An electron and two charges in a hard ellipse

Let r₁ and r₂ be the distances from z = −0.5 and z = 0.5 on the axis. An electron is kept to r₁ + r₂ < 1.5, with ψ = 0 on the boundary and H = −½∇² + 1/r₁ − 1/r₂, in effective atomic units. Enclose E, the lowest level that is even in y, in the continuum (y, z) plane.

Bounds are rounded outwards (lower ones down, upper ones up), as are the least and greatest ratios before they are added. Gaps come from the printed numbers.

Removing the wall and the repulsion gives E ≥ −2.

With ξ, η = (r₁ ± r₂) and ψ = f(ξ)g(η), 2r₁r₂(H − ε)ψ/ψ = α(ξ) + β(η), where
  αf = (1 − ξ²)f″ − ξf′ − ½εξ²f,
  βg = (η² − 1)g″ + ηg′ + (½εη² − 2η)g.
For positive f and g that vanish at the wall, min α + min β ≥ 0 proves E ≥ ε, and max α + max β ≤ 0 proves E ≤ ε, since (H − ε)ψ/ψ then has one sign (Barta). Put ξ = 1 + ½t in f and η = 1 − 2t in g, with derivatives in t from now on. When a quotient's numerator and denominator are expanded in t^j(1 − t)^(n − j), it is a weighted mean of the ratios of their coefficients.

At ε = 4:
  αf = −(4t + t²)f″ − (2 + t)f′ − (2 + 2t + ½t²)f, and a finite α needs f″(1) = −(3/5)f′(1),
  f = (1 − t)(25 − 4t − t²) = 25 − 29t + 3t² + t³,
  α = (8 + 9t + 6.5t² + 4t³ + ½t⁴)/(25 − 4t − t²),
  with ratios 8/25 ≈ 0.320, 41/96 ≈ 0.427, 81.5/137 ≈ 0.595, 76/86 ≈ 0.884, 28/20 ≈ 1.400.
  βg = −(t − t²)g″ − (0.5 − t)g′ − (4t − 8t²)g,
  g = 7 − 3t − 6t² + 3t³,
  β = (1.5 − 13t + 21.5t² + 27t³ − 60t⁴ + 24t⁵)/(7 − 3t − 6t² + 3t³),
  with ratios 1.5/7 ≈ 0.214, −5.5/32 ≈ −0.172, −15.5/52 ≈ −0.298, 28.5/37 ≈ 0.770, 14/11 ≈ 1.273, 1/1 ≈ 1.000.
Since 0.32 − 0.30 > 0, E ≥ 4.

At ε = 7:
  αf = −(4t + t²)f″ − (2 + t)f′ − (3.5 + 3.5t + 0.875t²)f,
  f = (1 − t)(13 − 3t) = 13 − 16t + 3t²,
  α = (−13.5 − 23t − 0.875t² + 2.625t³)/(13 − 3t),
  with ratios −13.5/13 ≈ −1.0385, −63.5/36 ≈ −1.7639, −87.375/33 ≈ −2.6477, −34.75/10 ≈ −3.4750.
  βg = −(t − t²)g″ − (0.5 − t)g′ + (1.5 − 10t + 14t²)g,
  g = 7 + 10t − 21t² − 10t³ + 22t⁴ − 7t⁵,
  β = (5.5 + 18t − 42.5t² − 63t³ + 348.5t⁴ − 545.5t⁵ + 378t⁶ − 98t⁷)/(7 + 10t − 21t² − 10t³ + 22t⁴ − 7t⁵),
  with ratios 5.5/7 ≈ 0.7857, 56.5/59 ≈ 0.9576, 181/186 ≈ 0.9731, 187/280 ≈ 0.6679, 224/217 ≈ 1.0323, 82.5/86 ≈ 0.9593, 14.5/16 ≈ 0.9063, 1/1 ≈ 1.0000.
Since −1.038 + 1.033 < 0, E ≤ 7.

Polynomials fitted to flatten α and β do better, and are checked exactly. Numerical solutions guide the fits and each ε. The ranges are taken at ε ≈ E, and gaps are relative to the rise 7.69 above the free level for charge 1. Degree 2 gave no enclosure.
degree | range of α | range of β | lower | upper | relative gap | seconds
3 | 0.19 | 0.14 | 5.1 | 6.3 | 0.16 | 0.2
4 | 0.0090 | 0.13 | 5.47 | 5.94 | 0.061 | 0.2
6 | 1.3e-5 | 0.0035 | 5.687 | 5.699 | 0.0016 | 0.1
8 | 2.7e-8 | 4.9e-5 | 5.69308 | 5.69324 | 2.1e-5 | 0.1
11 | 2.8e-12 | 1.8e-8 | 5.693163177 | 5.693163234 | 7.4e-9 | 0.2
α and β approach the separation constants −0.5733 and 0.5733 (uncertified).

Varying the wall's ξ:
wall's ξ | lower | upper
1.35 | 9.2044 | 9.2045
1.5 | 5.6931 | 5.6932
1.7 | 3.0794 | 3.0795
1.9 | 1.6082 | 1.6083